Free energy of the Ising ferromagnet on the square-centred square–octagon lattice

The infinite square-centred square–octagon lattice has sites A to E in each cell (x,y). The bonds are A–B, A–C, A–D, A–E(0,−1), B–C, B–D(−1,0), B–E, C–D, C–E, D–E and their translates, where a bare letter means cell 0. Each site has a spin + or −, and δᵢⱼ is 1 for equal spins and 0 otherwise. The Boltzmann weight has a factor 3^δᵢⱼ for each bond. Up to a shift of the energy's zero, that is H = −ΣJσᵢσⱼ with βJ = 0.549. Z sums these weights on a box of N sites with free boundaries. Bound p = lim (ln Z)/N, which is −βf per site.

Bounds are rounded outwards (lower ones down, upper ones up). Gaps and percentages come from the printed numbers.

Give the states +, − independent probabilities (1/66, 65/66) on every site. By Gibbs–Bogoliubov, p is at least any state's entropy plus its mean log weight, here 0.0785 + 1.9403 ln 3, so p ≥ 2.2101.

Order the sites by y, then x, then letter, and write the weight as a product of one factor W per site, which depends on that site and on a few earlier ones, its shield. Summing over the last site turns its W into a number R(shield), and so on backwards, so each site multiplies Z by between min R and max R. Moving a positive factor from some sites in one W to their translates in another leaves p unchanged, and can make R more even. Each site is numbered 0, and its shield 1, 2, … is the first k of its list, but always includes those before the semicolon, with which it interacts.
A: E(0,−1); D(−1,0), E(1,−1), E(−1,0), E(2,−1), E(3,−1), E(−2,0), E(4,−1), E(−3,0), E(5,−1)
B: A, D(−1,0); E(1,−1), E(−1,0), E(2,−1), E(−2,0), E(3,−1), E(−3,0), E(4,−1), E(−4,0)
C: B, A; E(1,−1), E(−1,0), E(2,−1), E(−2,0), E(3,−1), E(−3,0), E(4,−1), E(−4,0)
D: C, A; B, E(1,−1), E(2,−1), E(−1,0), E(3,−1), E(−2,0), E(4,−1), E(−3,0)
E: D, C, B; E(−1,0), E(−2,0), E(1,−1), E(2,−1), E(−3,0), E(3,−1), E(−4,0)
Shield states are listed up to reversing all spins.

With nothing moved, only the sites that interact with site 0 matter.
A: W = 3^δ₀₁, and R = 3 + 1 = 4 always.
B: W = 3^(δ₀₁ + δ₀₂), so R(++) = 9 + 1 = 10, R(+−) = 2×3 = 6.
C: W = 3^(δ₀₁ + δ₀₂), so R(++) = 9 + 1 = 10, R(+−) = 2×3 = 6.
D: W = 3^(δ₀₁ + δ₀₂), so R(++) = 9 + 1 = 10, R(+−) = 2×3 = 6.
E: W = 3^(δ₀₁ + δ₀₂ + δ₀₃), so R(+++) = 27 + 1 = 28, R(++−) = R(+−+) = R(+−−) = 9 + 3 = 12.
Hence 4 × 6 × 6 × 6 × 12 ≤ e^(5p) ≤ 4 × 10 × 10 × 10 × 28, and 1.849 ≤ p ≤ 2.326.

At k = 1, move factors from 1,2 of C to 0,1 of B; 1,2 of D to 0,2 of C; 2,3 of E to 0,1 of C and 1,2 of E to 0,1 of D.
A: W = 3^δ₀₁, and R = 3 + 1 = 4 always.
B: W = 3^(δ₀₁ + δ₀₂) · (8/3)^δ₀₁, so R(++) = 24 + 1 = 25, R(+−) = 8 + 3 = 11.
C: W = 3^(δ₀₁ + δ₀₂) · (3/8)^δ₁₂ · 2^δ₀₂ · (3/2)^δ₀₁, and R = 81/8 + 3/8 = 21/2 always.
D: W = 3^(δ₀₁ + δ₀₂) · (1/2)^δ₁₂ · (3/2)^δ₀₁, so R(++) = 27/4 + 1/2 = 29/4, R(+−) = 9/2 + 3 = 15/2.
E: W = 3^(δ₀₁ + δ₀₂ + δ₀₃) · (2/3)^(δ₁₂ + δ₂₃), so R(+++) = 12 + 4/9 = 112/9, R(++−) = R(+−−) = 6 + 2 = 8, R(+−+) = 9 + 3 = 12.
Hence 4 × 11 × 21/2 × 29/4 × 8 ≤ e^(5p) ≤ 4 × 25 × 21/2 × 15/2 × 112/9, and 2.039 ≤ p ≤ 2.299.

At k = 2, move factors from 1,2 of B to 0,2 of A; 1,2 of C to 0,1 of B; 1,2 of D to 0,2 of C; 2,3 of E to 0,1 of C and 1,2 of E to 0,1 of D.
A: W = 3^δ₀₁ · (9/4)^δ₀₂, so R(++) = 27/4 + 1 = 31/4, R(+−) = 3 + 9/4 = 21/4.
B: W = 3^(δ₀₁ + δ₀₂) · (4/9)^δ₁₂ · (8/3)^δ₀₁, so R(++) = 32/3 + 4/9 = 100/9, R(+−) = 8 + 3 = 11.
C: W = 3^(δ₀₁ + δ₀₂) · (3/8)^δ₁₂ · (21/11)^δ₀₂ · (17/11)^δ₀₁, so R(++) = 9639/968 + 3/8 = 5001/484, R(+−) = 51/11 + 63/11 = 114/11.
D: W = 3^(δ₀₁ + δ₀₂) · (11/21)^δ₁₂ · (17/11)^δ₀₁, so R(++) = 51/7 + 11/21 = 164/21, R(+−) = 51/11 + 3 = 84/11.
E: W = 3^(δ₀₁ + δ₀₂ + δ₀₃) · (11/17)^(δ₁₂ + δ₂₃), so R(+++) = 3267/289 + 121/289 = 3388/289, R(++−) = R(+−−) = 99/17 + 33/17 = 132/17, R(+−+) = 9 + 3 = 12.
Hence 21/4 × 11 × 5001/484 × 84/11 × 132/17 ≤ e^(5p) ≤ 31/4 × 100/9 × 114/11 × 164/21 × 12, and 2.094 ≤ p ≤ 2.267.

At k = 3, move factors from 1,2 of B to 0,2 of A; 1,2 of C to 0,1 of B; 2,3 of D to 1,0 of B; 1,2 of D to 0,2 of C; 1,3 of D to 0,1 of C; 2,3 of E to 0,1 of C; 1,2 of E to 0,1 of D and 1,3 of E to 0,3 of D.
A: W = 3^δ₀₁ · (12/5)^δ₀₂, so R(+++) = R(++−) = 36/5 + 1 = 41/5, R(+−+) = R(+−−) = 3 + 12/5 = 27/5.
B: W = 3^(δ₀₁ + δ₀₂) · (5/12)^δ₁₂ · (44/15)^δ₀₁ · (23/20)^δ₀₁, so R(+++) = R(++−) = 253/20 + 5/12 = 196/15, R(+−+) = R(+−−) = 253/25 + 3 = 328/25.
C: W = 3^(δ₀₁ + δ₀₂) · (15/44)^δ₁₂ · (19/10)^δ₀₂ · (5/4)^δ₀₁ · (23/15)^δ₀₁, so R(+++) = R(++−) = 3933/352 + 15/44 = 4053/352, R(+−+) = R(+−−) = 23/4 + 57/10 = 229/20.
D: W = 3^(δ₀₁ + δ₀₂) · (20/23)^δ₂₃ · (10/19)^δ₁₂ · (4/5)^δ₁₃ · (23/15)^(δ₀₁ + δ₀₃), so R(+++) = 7.7474 + 0.3661 ≈ 8.114, R(++−) = 7.263 + 0.807 = 8.070, R(+−+) = 5.643 + 2.400 = 8.043, R(+−−) = 2×4.000 = 8.000.
E: W = 3^(δ₀₁ + δ₀₂ + δ₀₃) · (15/23)^(δ₁₂ + δ₁₃ + δ₂₃), so R(+++) = 7.490 + 0.277 = 7.767, R(++−) = R(+−+) = R(+−−) = 5.8696 + 1.9565 ≈ 7.826.
Hence, rounding outwards, 27/5 × 196/15 × 229/20 × 8.000 × 7.766 ≤ e^(5p) ≤ 41/5 × 328/25 × 4053/352 × 8.114 × 7.827, and 2.164 ≤ p ≤ 2.255.

Next, arbitrary moved factors are optimized for each side separately, the lower one by a local search, which tries breaking the symmetry only up to k = 8. The upper bound is then the Markov entropy decomposition, which replaces the entropy per site by that of a site given its shield. Gaps are relative to Δ = p − 1.7918, the gain over uniformly random states, which is 0.432 at the midpoint of the best bounds.
k | shield states | p ≥ | p ≤ | gap/Δ | time
1 | 11 | 2.217 | 2.291 | 17% | 0.2 s
2 | 12 | 2.219 | 2.262 | 10% | 0.3 s
3 | 20 | 2.220 | 2.253 | 7.6% | 0.3 s
4 | 40 | 2.222 | 2.237 | 3.5% | 0.4 s
6 | 160 | 2.2220 | 2.2298 | 1.8% | 0.7 s
8 | 640 | 2.2220 | 2.2271 | 1.2% | 5 s
10 | 2,560 | 2.2220 | 2.2258 | 0.88% | 24 s

The Bethe approximation, 2.2130, lies 2.1% of Δ below the best lower bound. At k = 6, the upper bound is 2.326 with nothing moved, no better with one-site factors, 2.2303 with pairs, no better with triples and 2.2298 with four-site factors, as with all factors.

The local distribution that attains the k = 10 upper bound has, uncertified, ⟨δᵢⱼ⟩ = 0.923, against 0.970 in the product state. With the weight 3^(δᵢⱼ) changed to w^(δᵢⱼ), w = 30/11 gives p ≤ 2.0536 and w = 33/10 gives p ≤ 2.4049. As p is convex in ln w, with slope 2⟨δᵢⱼ⟩, chords to p ≥ 2.2220 prove 0.883 ≤ ⟨δᵢⱼ⟩ ≤ 0.960, averaged over bonds. For the entropy s = p − 2⟨δᵢⱼ⟩ ln(3) that means 0.11 ≤ s ≤ 0.29, out of ln 2 = 0.693.